Moment hierarchy for the spin-1/2 XY model in a field on a modulated face-centred cubic lattice, J = (0.5, 1, −1), h = 4

Spins 1/2 with Pauli matrices X, Y, Z sit on an infinite face-centred cubic lattice with a periodic pattern of couplings. Its 3D cell has two sites (A1, A2), and A1(1,0,0) is A1 shifted by (1,0,0) cells. Each cell's twelve bonds form three symmetry classes:
class 1, J₁ = 0.5: A1–A1(1,0,0), A2–A2(0,1,0) (making chains)
class 2, J₂ = 1: A1–A2, A1–A2(−1,0,0), A1–A2(0,1,0), A1–A2(0,0,1), A1–A2(−1,1,0), A1–A2(−1,0,1), A1–A2(0,1,1), A1–A2(−1,1,1) (making a connected net)
class 3, J₃ = −1: A1–A1(0,1,0), A2–A2(1,0,0) (making chains)
H = Σ J (XᵢXⱼ + YᵢYⱼ) − h Σ Zᵢ counts each bond once, with h = 4. Bound the ground-state energy per site, e.

Bounds and proved ranges are rounded outwards (lower ends down, upper ends up). Gaps and percentages come from the printed numbers.

Let t₁, t₂, t₃ be the means of ⟨XX + YY⟩ over each class and m that of ⟨Z⟩ over the sites. Then e = 0.5 t₁ + 4t₂ − t₃ − 4m. Averaged over spin rotations about z, a bond has ⟨XX⟩ = ⟨YY⟩ = t/2. Squares give a first bound. Products are symmetrized, so that anticommuting strings cancel, and a string outside H is bounded by ±1.
Call A1 site 0 and A1(1,0,0), A1(−1,0,0), A2, A2(−1,0,0), A2(0,1,0), A2(0,0,1), A2(−1,1,0), A2(−1,0,1), A2(0,1,1), A2(−1,1,1), A1(0,1,0), A1(0,−1,0) sites 1 to 12, with T₁ = X₀X₁+X₀X₂+Y₀Y₁+Y₀Y₂, T₂ = X₀X₃+X₀X₄+X₀X₅+X₀X₆+X₀X₇+X₀X₈+X₀X₉+X₀X₁₀+Y₀Y₃+Y₀Y₄+Y₀Y₅+Y₀Y₆+Y₀Y₇+Y₀Y₈+Y₀Y₉+Y₀Y₁₀, T₃ = X₀X₁₁+X₀X₁₂+Y₀Y₁₁+Y₀Y₁₂ and T₄ = Z₀. For V = −2.1 − 0.05 T₁ − 0.13 T₂ + 0.14 T₃ + T₄,
  0 ≤ V² = 4.41 + 0.21 T₁ + 0.546 T₂ − 0.588 T₃ − 4.2 T₄ + 0.0025 T₁² + 0.013 T₁T₂ − 0.014 T₁T₃ − 0.1 T₁T₄ + 0.0169 T₂² − 0.0364 T₂T₃ − 0.26 T₂T₄ + 0.0196 T₃² + 0.28 T₃T₄ + T₄².
On average T₁ = 2t₁, T₂ = 8t₂, T₃ = 2t₃, T₄ = m, T₁² ≤ 12, T₁T₂ ≤ 16 + 8t₂, T₁T₃ ≥ −8, T₁T₄ = 0, T₂² ≤ 112 + 8t₁ + 8t₃, T₂T₃ ≥ −16 + 8t₂, T₂T₄ = 0, T₃² ≤ 12, T₃T₄ = 0 and T₄² = 1, so 0.5552 t₁ + 4.1808 t₂ − 1.0408 t₃ − 4.2 m ≥ −8.4704.
Multiplying by 20/21 gives e ≥ −8.06705 + R, with the remainder R = −0.02877 t₁ + 0.01829 t₂ − 0.00877 t₃ (rounded away from zero). Since t₁ ≤ 2, t₂ ≥ −2 and t₃ ≤ 2, R ≥ −0.11166. So e ≥ −8.1788.

Any state bounds e from above. These repeat a unit along the given cell vectors, perhaps with commuting or disjoint gates on top, so that interval arithmetic can evaluate them on the infinite lattice.
optimized unit | repeated by | e ≤
two unentangled spins | (1,0,0) (0,1,0) (0,0,1) | −5.3888
two spins with 12 commuting gates exp(−iθSᶻSᶻ), one a bond, in local axes | (1,0,0) (0,1,0) (0,0,1) | −5.5050
one 16-site cluster | (2,−2,0) (1,1,1) (1,1,−1) | −5.4461
one 16-site cluster joined by four 4-site gates | (2,−2,0) (1,1,1) (1,1,−1) | −5.4816

The matrix ⟨P†Q⟩ over any list of operators is positive semidefinite in every state. A ground state averaged over symmetries keeps its energy, so entries can be equated under translations and 16 point operations, and many vanish or coincide by spin symmetries and time reversal. Optimizing over the remaining entries, or moments, is a semidefinite program, whose dual certificate is verified in interval arithmetic. The list is centred on A1, with 1 included, and reach is the sum of an operator's sites' distances from the centre, in bonds. For example, with A1, A1(1,0,0), A2, A1(0,1,0) as sites 0 to 3, the matrix's real part includes
P \ Q | X₀ | X₁ | X₂ | iZ₀Y₂ | iZ₀Y₃
X₀ | 1 | (1/2)t₁ | (1/2)t₂ | (1/2)t₂ | (1/2)t₃
X₁ | (1/2)t₁ | 1 | (1/2)t₂ | 0 | 0
X₂ | (1/2)t₂ | (1/2)t₂ | 1 | −⟨Z₀Z₂⟩ | 0
iZ₀Y₂ | (1/2)t₂ | 0 | −⟨Z₀Z₂⟩ | 1 | ⟨Y₂Y₃⟩
iZ₀Y₃ | (1/2)t₃ | 0 | 0 | ⟨Y₂Y₃⟩ | 1

rung | operators added (how many) | moments | e ≥ | relative gap to −5.5050 | uncertified t₁, t₂, t₃, m | seconds
1 | X, Y, Z to reach 1 (39); H's own bond strings to reach 1 (24) | 40 | −6.1180 | 11% | 0.94, −1.05, 0.97, 0.35 | <0.1
2 | X, Y, Z to reach 2 (165); H's own bond strings to reach 2 (72) | 296 | −6.1166 | 11% | 0.94, −1.05, 0.96, 0.36 | 0.6
3 | other Pauli strings on bonds to reach 2 (252) | 926 | −5.6351 | 2.4% | 0.79, −0.88, 0.89, 0.41 | 3
4 | X, Y, Z to reach 3 (441); H's own bond strings to reach 3 (240) | 2184 | −5.5939 | 1.6% | 0.79, −0.87, 0.88, 0.41 | 21

Starting from rung 3's −5.6351, each group of operators is either dropped or extended by one shell, and the extensions' gains were used to choose rung 4:
operators | e ≥ if dropped | next reach (how many) | moments | e ≥ if extended
X, Y, Z | −5.8301 | 3 (441) | 1526 | −5.6059
H's own bond strings | −5.6403 | 3 (240) | 1546 | −5.6231
other Pauli strings on bonds | −6.1166 | not run | – | –
Dropping other Pauli strings on bonds costs most, 0.4815 or 370% of that rung's gap. Of the extensions that were run, that of X, Y, Z gains most, 0.0292 or 22% of that rung's gap.

Rung 4 raises the −8.1788 worked out above to −5.5939, with a separate certificate that isn't printed. So −5.5939 ≤ e ≤ −5.5050, which is 0.1162 to 0.2051 below the unentangled state's −5.3888. Minimizing and maximizing a mean under rung 3 and e ≤ −5.5050 bounds it too.
symmetry-averaged mean | rung 4, uncertified | best trial state | proved range
t₁ | 0.785 | 0.795 | 0.582 to 0.965
t₂ | −0.868 | −0.844 | −0.998 to −0.703
t₃ | 0.880 | 0.856 | not run
m | 0.408 | 0.417 | 0.245 to 0.571
XX on A1–A1(0,0,1) (2 steps) | 0.423 | not run | 0.286 to 0.547
XX on A1–A1(1,1,0) (2 steps) | 0.409 | not run | 0.279 to 0.507
XX on A1–A2(0,0,−1) (3 steps) | −0.415 | not run | −0.532 to −0.217
XX on A1–A2(1,−1,0) (3 steps) | −0.408 | not run | not run

At other values of h, rung 3 and a state with commuting gates, its repeating unit and angles chosen afresh for each row, give these bounds, beside the rung's uncertified means:
h | e ≥ | e ≤ | relative gap | t₁ | t₂ | t₃ | m | XX on A1–A1(0,0,1)
1 | −4.8687 | −4.7279 | 3.0% | 0.93 | −1.04 | 1.05 | 0.10 | 0.51
2 | −5.0229 | −4.8824 | 2.9% | 0.90 | −1.01 | 1.02 | 0.21 | 0.49
3 | −5.2786 | −5.1410 | 2.7% | 0.86 | −0.96 | 0.97 | 0.31 | 0.46
5 | −6.0935 | −5.9763 | 2.0% | 0.71 | −0.78 | 0.79 | 0.51 | 0.38
6 | −6.6560 | −6.5577 | 1.5% | 0.61 | −0.65 | 0.66 | 0.62 | 0.32
8 | −8.1052 | −8.0644 | 0.51% | 0.30 | −0.31 | 0.31 | 0.84 | 0.15